Anticommuting sets for a multi-spin Ising model in a transverse field on an open chain of four sites

Each site has a spin ½ with Pauli matrices X, Y, Z, and a string is a product of these. Enclose the lowest eigenvalue E₀ of
  (a) H = −4Z₁Z₂Z₃ − 4Z₂Z₃Z₄ − 3X₁ − 5X₂ − 5X₃ − 3X₄
  (b) H = −3Z₁Z₂Z₃ − 3Z₂Z₃Z₄ − 3X₁ − 4X₂ − 4X₃ − 3X₄
  (c) H = −Z₁Z₂Z₃ + 2Z₂Z₃Z₄ − 5X₁ − X₂ − 5X₃ − X₄

Bounds are rounded outwards (lower ones down, upper ones up). Percentages come from the rounded numbers as printed.

(a) Giving each term its own lowest eigenvalue, E₀ ≥ −24. These terms anticommute:
  Z₁Z₂Z₃ with X₁, X₂, X₃
  Z₂Z₃Z₄ with X₂, X₃, X₄
A sum Σ aP of mutually anticommuting strings squares to Σ a², so it is at least −√(Σ a²). Splitting the terms into such groups,
  −5X₂ − 4Z₁Z₂Z₃ ≥ −√(25 + 16) = −√41
  −5X₃ − 4Z₂Z₃Z₄ ≥ −√(25 + 16) = −√41
  −3X₁ − 3X₄ ≥ −6 (term by term)
and E₀ ≥ −6 − 2√41 ≥ −18.8063.

Putting a = ⟨P⟩ gives Σ⟨P⟩² ≤ 1 on any such set. These inequalities can be added with weights, even where the sets overlap. The weighted sets
  3 × {Z₁Z₂Z₃, X₁}
  5 × {Z₁Z₂Z₃, X₂}
  5 × {Z₂Z₃Z₄, X₃}
  3 × {Z₂Z₃Z₄, X₄}
add up to 8⟨Z₁Z₂Z₃⟩² + 8⟨Z₂Z₃Z₄⟩² + 3⟨X₁⟩² + 5⟨X₂⟩² + 5⟨X₃⟩² + 3⟨X₄⟩² ≤ 16. By Cauchy–Schwarz, with each squared coupling divided by its coefficient in that sum,
  ⟨H⟩² ≤ 16·(16/8 + 16/8 + 9/3 + 25/5 + 25/5 + 9/3) = 320,
so E₀ ≥ −8√5 ≥ −17.8886.

For an upper bound, start from the state with X₁ = X₂ = X₃ = X₄ = 1. With c = cos θ and s = sin θ, U = exp(iθG/2) has U†PU = cP + i·sPG if P anticommutes with G. Apply U in turn for
  G = Z₂Z₃Y₄, c₁ = 24/25, s₁ = 7/25
  G = Y₁Z₂Z₃, c₂ = 24/25, s₂ = 7/25
Only products of the fixed strings have nonzero means in the starting state, so ⟨Z₁Z₂Z₃⟩ = s₂ = 7/25, ⟨Z₂Z₃Z₄⟩ = s₁ = 7/25, ⟨X₁⟩ = c₂ = 24/25, ⟨X₂⟩ = ⟨X₃⟩ = c₁c₂ = 576/625, ⟨X₄⟩ = c₁ = 24/25. This gives ⟨H⟩ = −4·(7/25) − 4·(7/25) − 3·(24/25) − 5·(576/625) − 5·(576/625) − 3·(24/25) = −17.216.

Hence −17.8886 ≤ E₀ ≤ −17.216, a gap of 3.9% of the trial energy's depth below the spectrum's mean (at 0). Numerically (uncertified) E₀ ≈ −17.2863, so the lower bound has 90% of the slack. In the numerical ground state the sets have Σ⟨P⟩² ≈ 0.98, 0.93, 0.93, 0.98. Equality in the bound would need, among other things, ⟨Z₁Z₂Z₃⟩ ≈ 0.45 and ⟨Z₂Z₃Z₄⟩ ≈ 0.45, where that state has 0.33 and 0.33.

(b) Term by term, E₀ ≥ −20. Grouping the terms,
  −4X₂ − 3Z₁Z₂Z₃ ≥ −√(16 + 9) = −5
  −4X₃ − 3Z₂Z₃Z₄ ≥ −√(16 + 9) = −5
  −3X₁ − 3X₄ ≥ −6 (term by term)
and E₀ ≥ −16.

The weighted sets
  3 × {Z₁Z₂Z₃, X₁}
  4 × {Z₁Z₂Z₃, X₂}
  4 × {Z₂Z₃Z₄, X₃}
  3 × {Z₂Z₃Z₄, X₄}
add up to 7⟨Z₁Z₂Z₃⟩² + 7⟨Z₂Z₃Z₄⟩² + 3⟨X₁⟩² + 4⟨X₂⟩² + 4⟨X₃⟩² + 3⟨X₄⟩² ≤ 14. By Cauchy–Schwarz,
  ⟨H⟩² ≤ 14·(9/7 + 9/7 + 9/3 + 16/4 + 16/4 + 9/3) = 232,
so E₀ ≥ −2√58 ≥ −15.2316.

For an upper bound, start from the state with X₁ = X₂ = X₃ = X₄ = 1. Apply U in turn for
  G = Z₂Z₃Y₄, c₁ = 24/25, s₁ = 7/25
  G = Y₁Z₂Z₃, c₂ = 24/25, s₂ = 7/25
Then ⟨Z₁Z₂Z₃⟩ = s₂ = 7/25, ⟨Z₂Z₃Z₄⟩ = s₁ = 7/25, ⟨X₁⟩ = c₂ = 24/25, ⟨X₂⟩ = ⟨X₃⟩ = c₁c₂ = 576/625, ⟨X₄⟩ = c₁ = 24/25. This gives ⟨H⟩ = −3·(7/25) − 3·(7/25) − 3·(24/25) − 4·(576/625) − 4·(576/625) − 3·(24/25) = −14.8128.

Hence −15.2316 ≤ E₀ ≤ −14.8128, a gap of 2.8% of the trial energy's depth below the spectrum's mean (at 0). Numerically E₀ ≈ −14.8396, so the lower bound has 94% of the slack. In the ground state the sets have Σ⟨P⟩² ≈ 0.99, 0.94, 0.94, 0.99. Equality in the bound would need, among other things, ⟨Z₁Z₂Z₃⟩ ≈ 0.39 and ⟨Z₂Z₃Z₄⟩ ≈ 0.39, where that state has 0.29 and 0.29.

(c) Term by term, E₀ ≥ −15. Grouping the terms,
  −5X₁ − Z₁Z₂Z₃ ≥ −√(25 + 1) = −√26
  −5X₃ + 2Z₂Z₃Z₄ ≥ −√(25 + 4) = −√29
  −X₂ − X₄ ≥ −2 (term by term)
and E₀ ≥ −2 − √26 − √29 ≥ −12.4842.

The weighted sets
  5 × {Z₁Z₂Z₃, X₁}
  1 × {Z₂Z₃Z₄, X₂}
  5 × {Z₂Z₃Z₄, X₃}
  1 × {Z₂Z₃Z₄, X₄}
add up to 5⟨Z₁Z₂Z₃⟩² + 7⟨Z₂Z₃Z₄⟩² + 5⟨X₁⟩² + ⟨X₂⟩² + 5⟨X₃⟩² + ⟨X₄⟩² ≤ 12. By Cauchy–Schwarz,
  ⟨H⟩² ≤ 12·(1/5 + 4/7 + 25/5 + 1 + 25/5 + 1) = 5364/35,
so E₀ ≥ −12.3798.

For an upper bound, take these blocks side by side (unnormalized, with Z = 1 on ↑):
  |↑⟩ + |↓⟩ on site 1, with ⟨X₁⟩ = 1, ⟨Z₁⟩ = 0
  3|↑↑↑⟩ + 4|↑↑↓⟩ + 4|↑↓↑⟩ + 3|↑↓↓⟩ + 4|↓↑↑⟩ + 3|↓↑↓⟩ + 3|↓↓↑⟩ + 4|↓↓↓⟩ on sites 2, 3 and 4, with ⟨X₂⟩ = ⟨X₃⟩ = ⟨X₄⟩ = 24/25, ⟨Z₂Z₃⟩ = 0, ⟨Z₂Z₃Z₄⟩ = −7/25
A term's mean is the product of its parts' means in the blocks. This gives ⟨H⟩ = 2·(−7/25) − 5 − 24/25 − 5·(24/25) − 24/25 = −12.28.

Hence −12.3798 ≤ E₀ ≤ −12.28, a gap of 0.81% of the trial energy's depth below the spectrum's mean (at 0). Numerically E₀ ≈ −12.3283, so the lower bound has 52% of the slack. In the ground state the sets have Σ⟨P⟩² ≈ 1.00, 0.99, 0.99, 1.00. Equality in the bound would need, among other things, ⟨Z₁Z₂Z₃⟩ ≈ 0.19, where that state has 0.10.